Ground state of 19 particles with the image-screened repulsion 1/r − 1/√(r² + 1) in a 2D harmonic trap

19 identical classical particles move in 2 dimensions, each with the energy U = ρ²/2 at distance ρ from the centre. Each of the 171 pairs adds v = 1/r − 1/√(r² + 1), with r the straight-line distance. Enclose the lowest energy E₀ over all configurations.

Bounds are rounded outwards (lower ones down, upper ones up). Gaps come from the printed bounds, and shares of the gap are rounded so that they add up.

The tangent in r² at r = 1.84 gives v ≥ 0.15338 − 0.025823r² (rounded outwards). As Σ_pairs r² ≤ 19 Σρ², each particle is left with U − 0.490637ρ² ≥ 0, and E₀ ≥ 26.2. A regular 19-gon at ρ = 1.67 has the distances 0.55, 1.084, 1.59, 2.051, 2.457, 2.796, 3.059, 3.238, 3.329. Unrounded, they give v = 0.943, 0.244, 0.0966, 0.0493, 0.0300, 0.0209, 0.0162, 0.0138, 0.0127, with U = 1.3945, so E₀ ≤ 53.6.

The best of 600 numerical descents (one mirror line), with its particles grouped by ρ, and with distances and energies from the unrounded positions:
particles | ρ | azimuths φ (°) | nearest r | ΣU | Σv within
1 | 0.001 | – | 0.951 | 2×10⁻⁷ | 0
7 | 0.95 to 0.98 | 21 73 124 176 227 278 330 | 0.836 | 3.265 | 4.191
11 | 1.82 to 1.89 | 0 33 65 98 131 163 197 229 262 295 327 | 0.91 to 1.03 | 18.840 | 3.981
Pairs between rows add 2.214 (1 with 2), 0.715 (1 with 3), 7.931 (2 with 3). The total, verified and rounded up, gives E₀ ≤ 41.138.

Let K(x, x′) = Σ_m K_m(ρ, ρ′) cos m(φ − φ′). If each K_m is a positive semidefinite form in a few functions of ρ, then Σ_ij K, with i = j included, is a sum of squares. Subtracting it and sharing the one-body terms among the pairs gives E₀ ≥ 171 min [v − 2K(x, x′) + W(x) + W(x′)] with W = [U − K(x, x)]/18. With functions adapted to the trial configuration above, a semidefinite program picks K at sampled positions, and the minimum is then bounded rigorously on small cells, and far out by the growth of U. Its dual, the relaxed optimum, is a pair distribution that no configuration need have. The table gives its (uncertified) particle count and mean ρ in zones cut midway between the rows above. Gaps are relative to 19a|v′(a)| = 14.2, with a = 0.922 the median nearest distance.
functions for m = 0, 1, … | relaxed optimum | lower bound | gap | seconds
3 2 1 1 | 0.38 at 0.16, 12.81 at 1.06, 5.81 at 1.86 | 34.02 | 50% | 6.2
4 3 2 2 1 1 | 0.99 at 0.07, 4.71 at 0.91, 13.3 at 1.62 | 38.42 | 19% | 6.7
5 4 3 3 3 2 2 1 1 1 | 0.76 at 0.36, 6.45 at 0.87, 11.79 at 1.78 | 40.571 | 4.0% | 8.2
7 6 5 5 4 4 4 3 3 2 2 1 1 1 | 1.12 at 0.11, 6.65 at 0.96, 11.23 at 1.84 | 41.077 | 0.43% | 14
10 8 7 7 7 6 6 5 5 4 4 3 3 3 2 2 2 1 1 1 | 1 at 0.01, 6.65 at 0.95, 11.35 at 1.83 | 41.095 | 0.30% | 25

A harmonic costs nothing on a thin ring where its own sum vanishes. On the trial's largest row, the unrounded angles give Σ_ij cos m(φ − φ′) = 6×10⁻⁸, 5×10⁻⁸, 1×10⁻⁵, 0.03, 4×10⁻⁸, 3×10⁻⁸, 0.08, 0.0003, 9×10⁻⁷, 9×10⁻⁶, 120.61, 4×10⁻⁶, 2×10⁻⁶, 4×10⁻⁵ for m = 1 to 14. Of the best kernel's gap of 0.043 (with shares from unrounded values), 21% is the trial's Σ_ij K, led by m = 0 (15%) and m = 7 (3%). Passing from sampled positions to whole cells loses 49%, and the rest is pairs above the minimum.

The number n of particles with ρ < 1.375 is 8 in the trial and 7.65 in the best kernel's relaxed optimum. Once n is fixed, pairs with two, one or no particles there can have separate minima. For n = 8 a new kernel gives 28 × 0.243051 + 88 × 0.24109 + 55 × 0.23794 ≥ 41.108. One more kernel is made for n = 0 to 7 together and one for n = 9 to 19 together (71 s in all), and each n takes the best bound from any kernel, the earlier ones included:
n | E, at least
0 to 5 | 41.304
6 | 41.219
7 | 41.133
8 | 41.108
9 | 41.172
10 | 41.244
11 to 19 | 41.317
Bounds above 41.138 rule out all but n = 7 and 8 for a ground state. In all, 41.108 ≤ E₀ ≤ 41.138, a gap of 0.21% against the tangent's 105%.